Proving Temple's hypothesis for ¹A₁′, ³A₂″ and ¹A₂″ in He₂H₃⁵⁺ (trigonal bipyramid, R = 1.5 bohr)

Two electrons move in the continuum around fixed nuclei: He(1) and He(2) are the poles of a trigonal bipyramid with every edge R, and H(1), H(2) and H(3) go round its equator, where R = 1.5. In atomic units Ĥ = h₁ + h₂ + 1/r₁₂, with h = −∇²/2 − 2/r_He(1) − 2/r_He(2) − 1/r_H(1) − 1/r_H(2) − 1/r_H(3). Energies omit the nuclear repulsion, 3·1/1.5 + 6·2/1.5 + 4/2.449 ≈ 11.633. The point group is D3h, with He(1) at (0, 0, 1.22) and H(1) at (0.87, 0, 0) and the others placed by symmetry. In each of the sectors ¹A₁′ (totally symmetric), ³A₂″ (transforming like z) and ¹A₂″, the levels are E₀ ≤ E₁ ≤ …, with each multiplet counted once. How much repulsion must a bound on E₁ keep for Temple's inequality to bound E₀?

Bounds are rounded outwards (lower ones and ρ down, upper ones up). Gaps and widths come from the printed numbers, and the gaps are rounded up.

For a normalized ψ of K symmetrized correlated Gaussians, λ = ⟨Ĥ⟩ is an upper bound and r = (Ĥ − λ)ψ is the residual. If λ < ρ ≤ E₁, then (Ĥ − E₀)(Ĥ − ρ) ≥ 0, which gives Temple's E₀ ≥ λ − ‖r‖²/(ρ − λ). Even with half its kinetic energy, h is certified to stay above −7.8. So with T the electrons' kinetic energy and any s > 0, Ĥ + c ≥ (T + s)/2 for c = 15.6 + s/2. Dividing the product by Ĥ + c discounts the residual's short wavelengths, and gives the weighted bound E₀ ≥ λ − μ(ρ + c)/(ρ − λ) for a certified μ ≥ 2⟨r|(T + s)⁻¹|r⟩. Both norms are rounded up far enough to cover the rounding of λ.

The states of h below −1.21 are counted by the eigenvalues above 1 of its Birman–Schwinger kernel. Expanding that in 1925 Sturmians, with a bound on the rest, shows that eigenvalue number 28 is at most 0.974, so there are only 27: 6×a₁′ + 4×a₂″ + 5×e′ + 3×e″ + a₂′. Gaussian orbitals |i⟩ approximate those, and a₂″ + a₁′ + e′ + e″ more, marked °, allow for correlation. Bounds on their residuals prove h ≥ Σ eᵢ|i⟩⟨i| − 1.21(1 − P), where P projects on all 33. These are the main ones used below, with their radius about the centre of charge, their mean inverse distance from each kind of centre (which shows where they sit) and their e:

orbital | √⟨r²⟩ | ⟨1/r_He(1)⟩ | ⟨1/r_H(1)⟩ | e
1a₁′ | 1.12 | 1.02 | 0.90 | −5.331
1a₂″ | 1.36 | 1.30 | 0.69 | −4.726
2a₁′ | 1.43 | 1.07 | 0.81 | −3.560
1e′ | 1.39 | 0.64 | 0.91 | −3.530
3a₁′ | 2.2 | 0.53 | 0.56 | −2.507
2a₂″ | 2.6 | 0.54 | 0.44 | −2.118
3a₂″ | 2.2 | 0.64 | 0.54 | −1.818
4a₁′ | 3.1 | 0.47 | 0.40 | −1.704
4a₂″ | 4.4 | 0.32 | 0.29 | −1.247
5a₂″° | 2.2 | 1.06 | 0.62 | −0.988

Without repulsion a configuration has its bare energy, the sum of its e. A state with an electron outside P is only known to lie above −5.331 − 1.21 = −6.541, a ceiling on every bound from these orbitals. Bazley's projection restores part of the repulsion: by Cauchy–Schwarz, 1/r₁₂ is at least the operator that is (Q r₁₂ Q)⁻¹ on a set Q of configurations and 0 elsewhere, so that replacement lowers every level. A bound is set either by an eigenvalue of the matrix inside Q or by something left outside. Q starts from the lowest two configurations. Each later step adds the lowest one outside if that holds the bound down, and otherwise the one that gains most at that step. The first few give a certificate: with their bare energies D on a diagonal and a rounded matrix M ≥ Q r₁₂ Q, completing squares in D + M⁻¹ − x leaves as many negative ones as there are eigenvalues below x. That is done with the exact M⁻¹ and shown rounded, without terms under 0.0005, and rounding M and x can leave it a little below the table's row for the same configurations. The conclusions use each table's last row, and not these short certificates. Each table also shows how far below λ the two bounds on E₀ fall with that ρ, rounded up.

¹A₁′ has 7·8/2 (a₁′⊗a₁′) + 5·6/2 (a₂″⊗a₂″) + 6·7/2 (e′⊗e′) + 4·5/2 (e″⊗e″) + 1·2/2 (a₂′⊗a₂′) = 75 configurations. With K = 128 (80 s), λ = −9.863937, ‖r‖² = 0.119, s = 2, c = 16.6 and μ = 1.59×10⁻⁵.

added to Q | its bare energy | ρ set by | ρ | ρ − λ | Temple gap | weighted gap
nothing |  | (1a₂″)² | −9.452 | 0.411937 | 0.289 | 0.000276
(1a₁′)² | −5.331 − 5.331 = −10.662 | (1a₂″)² | −9.452 | 0.411937 | 0.289 | 0.000276
(1a₂″)² | −4.726 − 4.726 = −9.452 | 1a₁′ 2a₁′ | −8.891 | 0.972937 | 0.123 | 0.000126
1a₁′ 2a₁′ | −5.331 − 3.560 = −8.891 | Q's matrix | −8.789 | 1.074937 | 0.111 | 0.000116
(2a₁′)² | −3.560 − 3.560 = −7.120 | Q's matrix | −8.763 | 1.100937 | 0.109 | 0.000114
1a₂″ 2a₂″ | −4.726 − 2.118 = −6.844 | Q's matrix | −8.752 | 1.111937 | 0.108 | 0.000113
(1e′)² | −3.530 − 3.530 = −7.060 | Q's matrix | −8.747 | 1.116937 | 0.107 | 0.000112
all 75 |  | Q's matrix | −8.721 | 1.142937 | 0.105 | 0.000110

Dropping the repulsion already gives ρ > λ. For the first three, with x = −8.79:

rows of M | rows of M⁻¹, to four decimals | diagonal of D + M⁻¹ − x
1.455  −0.446  0.197 | 0.7485  0.1876  −0.0271 | −1.1235
−0.446  1.699  −0.556 | 0.1876  0.7117  0.2256 | 0.0497
0.197  −0.556  1.590 | −0.0271  0.2256  0.7112 | 0.6102

The quadratic form is about −1.124(v₁ − 0.167v₂ + 0.024v₃)² + 0.611(v₃ + 0.362v₂)² + 0.0010v₂². Outside Q nothing is below 1a₁′ 3a₁′ at −7.838, so E₁ ≥ −8.79, against the table's −8.789.

³A₂″ has 7·5 (a₁′⊗a₂″) + 6·4 (e′⊗e″) = 59 configurations. With K = 128 (83 s), λ = −9.5227368, ‖r‖² = 0.112, s = 2, c = 16.6 and μ = 4.80×10⁻⁶.

added to Q | its bare energy | ρ set by | ρ | ρ − λ | Temple gap | weighted gap
nothing |  | 1a₂″ 2a₁′ | −8.286 | 1.2367368 | 0.0906 | 0.0000323
1a₁′ 1a₂″ | −5.331 − 4.726 = −10.057 | 1a₂″ 2a₁′ | −8.286 | 1.2367368 | 0.0906 | 0.0000323
1a₂″ 2a₁′ | −4.726 − 3.560 = −8.286 | Q's matrix | −7.785 | 1.7377368 | 0.0645 | 0.0000244
2a₁′ 2a₂″ | −3.560 − 2.118 = −5.678 | Q's matrix | −7.774 | 1.7487368 | 0.0641 | 0.0000243
2a₁′ 3a₂″ | −3.560 − 1.818 = −5.378 | Q's matrix | −7.767 | 1.7557368 | 0.0638 | 0.0000242
2a₁′ 5a₂″° | −3.560 − 0.988 = −4.548 | Q's matrix | −7.762 | 1.7607368 | 0.0637 | 0.0000241
2a₁′ 4a₂″ | −3.560 − 1.247 = −4.807 | Q's matrix | −7.759 | 1.7637368 | 0.0636 | 0.0000241
all 59 |  | Q's matrix | −7.743 | 1.7797368 | 0.0630 | 0.0000239

Dropping the repulsion already gives ρ > λ. For the first three, with x = −7.778:

rows of M | rows of M⁻¹, to four decimals | diagonal of D + M⁻¹ − x
2.06  −0.47  −0.03 | 0.5122  0.1159  0.0201 | −1.7668
−0.47  2.14  −0.36 | 0.1159  0.5037  0.0651 | −0.0043
−0.03  −0.36  2.84 | 0.0201  0.0651  0.3606 | 2.4606

The quadratic form is about 2.461(v₃ + 0.008v₁ + 0.026v₂)² − 1.767(v₁ − 0.065v₂)² + 0.0015v₂². Outside Q nothing is below 1a₁′ 2a₂″ at −7.449, so E₁ ≥ −7.778, against the table's −7.774.

¹A₂″ has 7·5 (a₁′⊗a₂″) + 6·4 (e′⊗e″) = 59 configurations. With K = 128 (80 s), λ = −9.0230363, ‖r‖² = 0.129, s = 5, c = 18.1 and μ = 1.11×10⁻⁵.

added to Q | its bare energy | ρ set by | ρ | ρ − λ | Temple gap | weighted gap
nothing |  | 1a₂″ 2a₁′ | −8.286 | 0.7370363 | 0.176 | 0.0001479
1a₁′ 1a₂″ | −5.331 − 4.726 = −10.057 | 1a₂″ 2a₁′ | −8.286 | 0.7370363 | 0.176 | 0.0001479
1a₂″ 2a₁′ | −4.726 − 3.560 = −8.286 | Q's matrix | −7.505 | 1.5180363 | 0.0850 | 0.0000775
1a₂″ 4a₁′ | −4.726 − 1.704 = −6.430 | Q's matrix | −7.490 | 1.5330363 | 0.0842 | 0.0000769
2a₁′ 3a₂″ | −3.560 − 1.818 = −5.378 | Q's matrix | −7.478 | 1.5450363 | 0.0835 | 0.0000764
2a₁′ 5a₂″° | −3.560 − 0.988 = −4.548 | Q's matrix | −7.465 | 1.5580363 | 0.0828 | 0.0000758
1a₁′ 3a₂″ | −5.331 − 1.818 = −7.149 | Q's matrix | −7.456 | 1.5670363 | 0.0824 | 0.0000754
all 59 |  | Q's matrix | −7.435 | 1.5880363 | 0.0813 | 0.0000746

Dropping the repulsion already gives ρ > λ. For the first three, with x = −7.491:

rows of M | rows of M⁻¹, to four decimals | diagonal of D + M⁻¹ − x
1.160  −0.316  −0.040 | 0.9212  0.2131  0.0321 | −1.6448
−0.316  1.410  −0.291 | 0.2131  0.7726  0.0759 | −0.0224
−0.040  −0.291  3.075 | 0.0321  0.0759  0.3328 | 1.3938

The quadratic form is about −1.645(v₁ − 0.130v₂ − 0.020v₃)² + 1.394(v₃ + 0.057v₂)² + 0.0007v₂². Outside Q nothing is below 1a₁′ 2a₂″ at −7.449, so E₁ ≥ −7.491, against the table's −7.490.

Below, E₀ is enclosed by λ and the smallest gap. Separate Ritz calculations bound E₁ from above. The width of E₀'s enclosure is given relative to the ionization energy (the ion's ground energy, from a separate trial function, less this level's upper bound: −5.329 + 9.863 = 4.534 for ¹A₁′, −5.329 + 9.522 = 4.193 for ³A₂″, −5.329 + 9.023 = 3.694 for ¹A₂″).

sector | leading configurations of E₀ → E₁ (uncertified) | E₀ | width | E₁ | E₁ − E₀
¹A₁′ | (1a₁′)² (94%) → (1a₂″)² (77%) | [−9.864047, −9.863937] | 0.0024% | [−8.721, −8.657] | [1.142, 1.208]
³A₂″ | 1a₁′ 1a₂″ (99%) → 1a₂″ 2a₁′ (98%) | [−9.5227607, −9.5227368] | 0.00057% | [−7.743, −7.713] | [1.779, 1.810]
¹A₂″ | 1a₁′ 1a₂″ (95%) → 1a₂″ 2a₁′ (88%) | [−9.0231109, −9.0230363] | 0.0020% | [−7.435, −7.297] | [1.588, 1.727]

The second Ritz value of ψ's Gaussians, −7.705 in ³A₂″, is above E₁ and would be a false ρ. The lowest triplet is ³A₂″, as the same methods give ³A₁′ ≥ −8.275, ³E′ ≥ −8.272, ³E″ ≥ −7.679 and at least −6.541 in every other sector.